A particle in a wavy disc with the harmonics 1, 2 and 6

A hard wall follows (1.25ρ cos t, ρ sin t), with ρ = 1 + 0.4 cos t − 0.1 cos 2t + 0.02 cos 6t. Bound the lowest eigenvalue λ of the continuum −∇² inside.

Bounds, including those on the sums u and v, are rounded outwards (lower ones down, upper ones up). Percentages come from the printed bounds.

The area is 1.3565π, so Faber–Krahn gives λ ≥ 4.263. In polar coordinates, these two sums solve −∇²ψ = k²ψ exactly, for k = 2.04 and 2.1:

u = J₀(2.04r) + J₁(2.04r) cos θ + 0.03 J₂(2.04r) cos 2θ + 0.71 J₃(2.04r) cos 3θ − 1.6 J₄(2.04r) cos 4θ + 3.2 J₅(2.04r) cos 5θ − 1.2 J₆(2.04r) cos 6θ
v = J₀(2.1r) + 1.1 J₁(2.1r) cos θ + 0.06 J₂(2.1r) cos 2θ + 0.62 J₃(2.1r) cos 3θ − 1.2 J₄(2.1r) cos 4θ + 2.2 J₅(2.1r) cos 5θ

Along the part of the wall that symmetry doesn't repeat, with each term rounded to three decimals and left out if that gives zero:

t | r, θ | u on the wall | v on the wall
0° | 1.650, 0.0° | −0.358 + 0.193 + 0.014 + 0.262 − 0.295 + 0.221 − 0.025 = 0.012 | −0.375 + 0.167 + 0.028 + 0.237 − 0.239 + 0.170 = −0.012
15° | 1.605, 12.1° | −0.338 + 0.226 + 0.013 + 0.203 − 0.181 + 0.097 − 0.006 = 0.014 | −0.359 + 0.206 + 0.026 + 0.184 − 0.147 + 0.075 = −0.015
30° | 1.522, 24.8° | −0.294 + 0.271 + 0.009 + 0.063 + 0.037 − 0.089 + 0.014 = 0.011 | −0.319 + 0.262 + 0.019 + 0.057 + 0.030 − 0.069 = −0.020
45° | 1.452, 38.7° | −0.247 + 0.276 + 0.003 − 0.094 + 0.184 − 0.127 + 0.008 = 0.003 | −0.276 + 0.275 + 0.006 − 0.086 + 0.150 − 0.099 = −0.030
60° | 1.356, 54.2° | −0.171 + 0.246 − 0.004 − 0.181 + 0.132 + 0.002 − 0.007 = 0.017 | −0.204 + 0.253 − 0.009 − 0.167 + 0.108 + 0.001 = −0.018
75° | 1.212, 71.5° | −0.035 + 0.160 − 0.011 − 0.124 − 0.031 + 0.059 − 0.002 = 0.016 | −0.071 + 0.170 − 0.022 − 0.115 − 0.026 + 0.046 = −0.018
90° | 1.080, 90.0° | 0.109 − 0.012 − 0.077 + 0.002 = 0.022 | 0.073 − 0.024 − 0.064 = −0.015
105° | 1.001, 108.5° | 0.199 − 0.182 − 0.009 + 0.080 − 0.016 − 0.025 − 0.001 = 0.046 | 0.165 − 0.198 − 0.018 + 0.075 − 0.013 − 0.020 = −0.009
120° | 0.929, 125.8° | 0.284 − 0.340 − 0.003 + 0.076 + 0.036 − 0.001 = 0.052 | 0.252 − 0.373 − 0.006 + 0.072 + 0.030 = −0.025
135° | 0.812, 141.3° | 0.423 − 0.449 + 0.002 + 0.025 + 0.025 + 0.009 = 0.035 | 0.395 − 0.497 + 0.004 + 0.023 + 0.021 + 0.007 = −0.047
150° | 0.696, 155.2° | 0.556 − 0.495 + 0.004 − 0.010 + 0.002 + 0.002 = 0.059 | 0.533 − 0.551 + 0.009 − 0.009 + 0.002 + 0.002 = −0.014
165° | 0.651, 167.9° | 0.606 − 0.516 + 0.005 − 0.025 − 0.008 − 0.002 = 0.060 | 0.585 − 0.576 + 0.011 − 0.024 − 0.007 − 0.001 = −0.012
180° | 0.650, 180.0° | 0.606 − 0.528 + 0.006 − 0.031 − 0.012 − 0.003 = 0.038 | 0.586 − 0.589 + 0.012 − 0.029 − 0.010 − 0.003 = −0.033

A fine grid with a bound on the second derivative proves u ≥ 0.0022 and v ≤ −0.0052 on the whole wall. As v(0) = 1, a nodal domain of v lies inside, so λ ≤ 2.1² = 4.41. If u were negative somewhere inside, that nodal domain would have the level 2.04², and so by Faber–Krahn an area of at least 1.389π. The area 1.3565π is too small. So u is positive, and by Barta λ ≥ 2.04² = 4.1616, which falls short of the first bound. Linear programs for the coefficients, which must leave a margin for the gaps in the grid, give:

highest order | lower | upper | gap/upper | time
0 | 2.12 | none found | – | 0.2 s
1 | 3.60 | 5.05 | 29% | 0.3 s
2 | 3.92 | 4.58 | 14% | 0.4 s
4 | 4.05 | 4.51 | 10% | 0.5 s
7 | 4.278 | 4.325 | 1.1% | 0.9 s
11 | 4.284 | 4.318 | 0.79% | 1.1 s
17 | 4.284 | 4.317 | 0.76% | 1.6 s

The best lower bound, 4.284, beats Faber–Krahn by 0.49%.